Hydrogen in a hard sphere with a field gradient and a magnetic field

In atomic units and without spin, H = ½(p + A)² − 1/r − 20(2z² − x² − y²), with A = 4(−y, x, 0), in the continuum ball r < 1, with ψ = 0 at its wall. Enclose E, the lowest level with L_z = −2 and even parity in z. Levels are counted within that sector.

Bounds are rounded outwards (lower ones and floors down, upper ones up). Gaps come from the printed numbers.

Split off U = −20(2z² − x² − y²) + 8(x² + y²), which is at least −40 in the ball. The rest, including 4L_z, separates, and local energies bound its first levels:
level | orbital | at least | with U = −40
1 | 3d | 6.96 | −33.04
2 | 5g | 24.03 | −15.97
3 | 4d | 31.31 | −8.69
4 | 7i | 45.91 | 5.91
5 | 6g | 58.75 | 18.75
6 | 5d | 65.60 | 25.60
7 | 9l | 72.50 | 32.50

Try f = r²(1 − r)Y(2, −2), where Y(ℓ, m) are normalized spherical harmonics with Condon–Shortley signs.
  (2z² − x² − y²)Y(2, −2) = r²[−(4/7)Y(2, −2) + (2√3/7)Y(4, −2)], and ⟨r²⟩ = 28/55.
  (x² + y²)Y(2, −2) = r²[(6/7)Y(2, −2) − (2√3/21)Y(4, −2)], and ⟨r²⟩ = 28/55.
With ⟨½p²⟩ = 18 and ⟨1/r⟩ = 3/2, E ≤ 18 − 1.5 − 8 + 64/11 + 192/55 ≤ 17.81, and the variance is 233.1. Temple's bound E ≥ ⟨H⟩ − variance/(ρ − ⟨H⟩) needs a floor ρ under level 2 but above ⟨H⟩, and −15.97 is too low.

To raise it, replace U by sU − 40(1 − s), so that every level rises with s. A floor ρ for one level then stays valid at larger s. There, each negative root of (H − ρ)v = μ(H − ρ)²v in a basis gives a floor ρ + 1/μ for one of the levels below (Lehmann). With 56 polynomials, and each s chosen beforehand from their Ritz values:
s | floor used | new floors, from level 1 | seconds, given the matrices
0.1 | 32.50 for level 7 | −28.27, −11.96, −4.00, 9.72, 22.77, 30.26 | 0.003
0.25 | 30.26 for level 6 | −21.19, −6.04, 3.06, 15.40, 28.75 | 0.003
0.6 | 28.75 for level 5 | −5.15, 7.45, 19.53, 28.45 | 0.002
0.75 | 28.45 for level 4 | 1.48, 13.17, 26.57 | 0.002
1 | 26.57 for level 3 | 12.09, 22.70 | 0.002
With ρ = 22.70 as the floor for level 2, the single function f gives E ≥ 17.809 − 233.1/4.891 ≥ −30. Four orthogonal functions, each normalized, do better:
function | row of H | row of H² | coefficient
r²(1 − r)Y(2, −2) | 17.809, 10.244, −6.079, 0 | 550.22, 1090.11, −338.52, −191.22 | 30
r²(1 − r)(r − 7/10)Y(2, −2) | 10.244, 46.609, −3.771, −4.661 | 1090.11, 4150.97, −471.02, −810.93 | −7
r⁴(1 − r)Y(4, −2) | −6.079, −3.771, 30.092, 17.831 | −338.52, −471.02, 1922.97, 4156.66 | 7
r⁴(1 − r)(r − 11/14)Y(4, −2) | 0, −4.661, 17.831, 80.383 | −191.22, −810.93, 4156.66, 15039.90 | −2
That mixture has ⟨H⟩ ≈ 12992.103/1002 ≈ 12.966, ⟨H²⟩ ≈ 182969.9/1002 ≈ 182.60 and variance 14.5, so 11.4 ≤ E ≤ 13.0.

Lehmann's lower bound is Temple's for the best mixture. Here it and Ritz's upper bound use polynomials in r, x, y and z that vanish at the wall, and Δ ≈ 10.6 is the distance to level 2.
degree | functions | Lehmann from 22.70 | Ritz | gap/Δ | seconds, given the matrices
3 | 1 | −30 | 18 | 4.5 | 0.003
4 | 2 | 10.5 | 14.6 | 0.39 | 0.003
5 | 4 | 11.5 | 13.2 | 0.16 | 0.003
6 | 6 | 12.00 | 12.48 | 0.045 | 0.004
7 | 9 | 12.08 | 12.25 | 0.016 | 0.003
9 | 16 | 12.0903 | 12.0998 | 9.0e-4 | 0.003
11 | 25 | 12.09072 | 12.09136 | 6.0e-5 | 0.004
13 | 36 | 12.091097 | 12.091148 | 4.8e-6 | 0.005
16 | 56 | 12.09114430 | 12.09114441 | 1.0e-8 | 0.005
The first floor, −15.97, is below E itself.

The best function has ⟨2z² − x² − y²⟩ ≈ 0.0538 (f has −0.291) and ⟨x² + y²⟩ ≈ 0.275 (f has 0.436), and its largest weights are 0.78981 on Y(2, −2), 0.19556 on Y(4, −2), 0.01420 on Y(6, −2), 4.2e-4 on Y(8, −2) and 6.2e-6 on Y(10, −2) (uncertified).

Scaling the applied fields:
factor | steps in s | level 2's floor before | after | lower | upper
0.1 | 1 | 27.23 | 31.02 | 14.6768 | 14.6769
0.3 | 1 | 17.63 | 29.02 | 14.1644 | 14.1645
0.7 | 3 | −1.57 | 25.21 | 13.1798 | 13.1799
1 | 5 | −15.97 | 22.70 | 12.0911 | 12.0912
1.3 | 5 | −30.37 | 20.78 | 10.2387 | 10.2388